Sums of squares for a spin-½ chain of period two with XXZ, YIY, YY, ZX and X terms

Each cell n ∈ ℤ has two spins ½, with Pauli matrices (Xₙ, Yₙ, Zₙ) and (X′ₙ, Y′ₙ, Z′ₙ), and

H = Σₙ [−X′ₙXₙ₊₁Z′ₙ₊₁ − 2 YₙYₙ₊₁ + 0.75 Y′ₙYₙ₊₁ − ZₙX′ₙ − X′ₙ].

Bound the ground-state energy per cell, e, by writing H as a constant plus squares.

Bounds are rounded outwards (lower ones down, upper ones up), but values after ≈ are rounded to the nearest. Gaps come from the printed numbers.

Term by term, e ≥ −5.75. Anticommuting terms do better: (−X′₁X₂Z′₂ + 0.75Y′₂Y₃ − X′₂)² = 2.5625 and (−2Y₁Y₂ − Z₁X′₁)² = 5, so e ≥ −√2.5625 − √5 ≥ −3.837.

A square A†A has a nonnegative mean, and a Pauli string's lies in [−1, 1]. Write ≃ for equality once summed over translates.
A = 1 − X′₁ + X₂Z′₂ − X′₁X₂Z′₂ has A†A = 4 − 4X′₁ + 4X₂Z′₂ − 4X′₁X₂Z′₂ ≃ 4 − 4X′₁ + 4X₁Z′₁ − 4X′₁X₂Z′₂.
B = 5 + Y′₁Y₂ − 2X₂Z′₂ − 2Z₂X′₂ − 4Y₁Y₂ has B†B = 50 − 8Y₁Y′₁ + 10Y′₁Y₂ − 20X₂Z′₂ + 8Y₂Y′₂ − 20Z₂X′₂ − 40Y₁Y₂ ≃ 50 − 20X₁Z′₁ − 20Z₁X′₁ + 10Y′₁Y₂ − 40Y₁Y₂.
The summand of H is then ≃ 0.25 A†A + 0.05 B†B − 3.5 + 0.25 Y′₁Y₂, so e ≥ −3.5 − 0.25 = −3.75.

A better choice:
C = 2 − 2X′₁ + 2X₂Z′₂ − Y₁Y₂ + Y₁X′₁Y₂ − 2X′₁X₂Z′₂ has C†C = 18 − 18X′₁ + 16X₂Z′₂ − 8Y₁Y₂ + 8Y₁X′₁Y₂ − 16X′₁X₂Z′₂ ≃ 18 − 18X′₁ + 16X₁Z′₁ − 8Y₁Y₂ + 8Y₁X′₁Y₂ − 16X′₁X₂Z′₂.
D = 2 − 2X′₁ + Y′₁Y₂ − Y₁Y₂ + Y₁X′₁Y₂ has D†D = 11 − 10X′₁ − 2Y₁Y′₁ + 4Y′₁Y₂ − 8Y₁Y₂ + 8Y₁X′₁Y₂.
E = 8 + 2Y′₁Y₂ − 3X₂Z′₂ − 3Z₂X′₂ − 4Y₁Y₂ − 2Y₁X′₁Y₂ has E†E = 106 + 16X′₁ − 16Y₁Y′₁ + 32Y′₁Y₂ − 48X₂Z′₂ + 18Y₂Y′₂ − 48Z₂X′₂ − 64Y₁Y₂ − 32Y₁X′₁Y₂ ≃ 106 + 16X′₁ − 48X₁Z′₁ + 2Y₁Y′₁ − 48Z₁X′₁ + 32Y′₁Y₂ − 64Y₁Y₂ − 32Y₁X′₁Y₂.
The summand of H is then ≃ (1/16) C†C + (1/48) D†D + (1/48) E†E − 57/16, so e ≥ −57/16 ≈ −3.5625.

Matrix-product states of bond dimension χ give e ≤ −3.327 (χ = 2), −3.3665 (χ = 4), −3.3685 (χ = 8) and −3.3686 (χ = 16 to 32). From its unrounded means, the best has ⟨C†C⟩ = 1.12, ⟨D†D⟩ = 0.50 and ⟨E†E⟩ = 5.4. With their weights these contribute 0.070 + 0.010 + 0.113 = 0.193, which up to rounding is its excess over −57/16. The best product state found has −3.3272, which puts the correlation energy at about 0.0414. Gaps to −3.3686 below are fractions of that.

A semidefinite program finds the best squares built from all strings, of limited length, in a window of sites (ordered 1, 1′, 2, …), with leftover terms of H bounded by their size:

most factors | most sites spanned | window | strings | e ≥ | gap | time
1 | 1 | 4 | 13 | −5.063 | 41× | 0.02 s
1 | 1 | 12 | 37 | −5.049 | 41× | 0.04 s
2 | 2 | 4 | 40 | −3.551 | 441% | 0.03 s
2 | 2 | 10 | 112 | −3.416 | 114% | 0.2 s
2 | 3 | 6 | 100 | −3.382 | 32% | 0.1 s
3 | 3 | 4 | 112 | −3.416 | 114% | 0.06 s
3 | 3 | 6 | 208 | −3.3726 | 9.7% | 0.9 s
2 | 3 | 10 | 184 | −3.3781 | 23% | 1 s
3 | 4 | 6 | 397 | −3.3714 | 6.8% | 5 s

So −3.3714 ≤ e ≤ −3.3686. The lower bound comes from the row (3, 4, 6), by a separate certificate that is not printed. The row (2, 3, 6) falls from −3.382 to −3.392 when the squares may not use YₙZ′ₙ anywhere, −3.391 without Z′ₙYₙ₊₁, −3.386 without X′ₙZₙ₊₁, −3.386 without YₙX′ₙ, −3.385 without Yₙ, −3.385 without YₙY′ₙ, −3.385 without X′ₙYₙ₊₁ and −3.384 without Y′ₙYₙ₊₁. Other strings, which it uses no more than these, were not tested.

uncertified mean | best row's optimum | trial state
X′ₙXₙ₊₁Z′ₙ₊₁ | 0.123 | 0.116
YₙYₙ₊₁ | 0.941 | 0.940
Y′ₙYₙ₊₁ | −0.513 | −0.495
ZₙX′ₙ | 0.142 | 0.147
X′ₙ | 0.840 | 0.854
XₙZ′ₙ | 0.074 | 0.079
YₙY′ₙ | −0.490 | −0.469
YₙX′ₙYₙ₊₁ | 0.817 | 0.825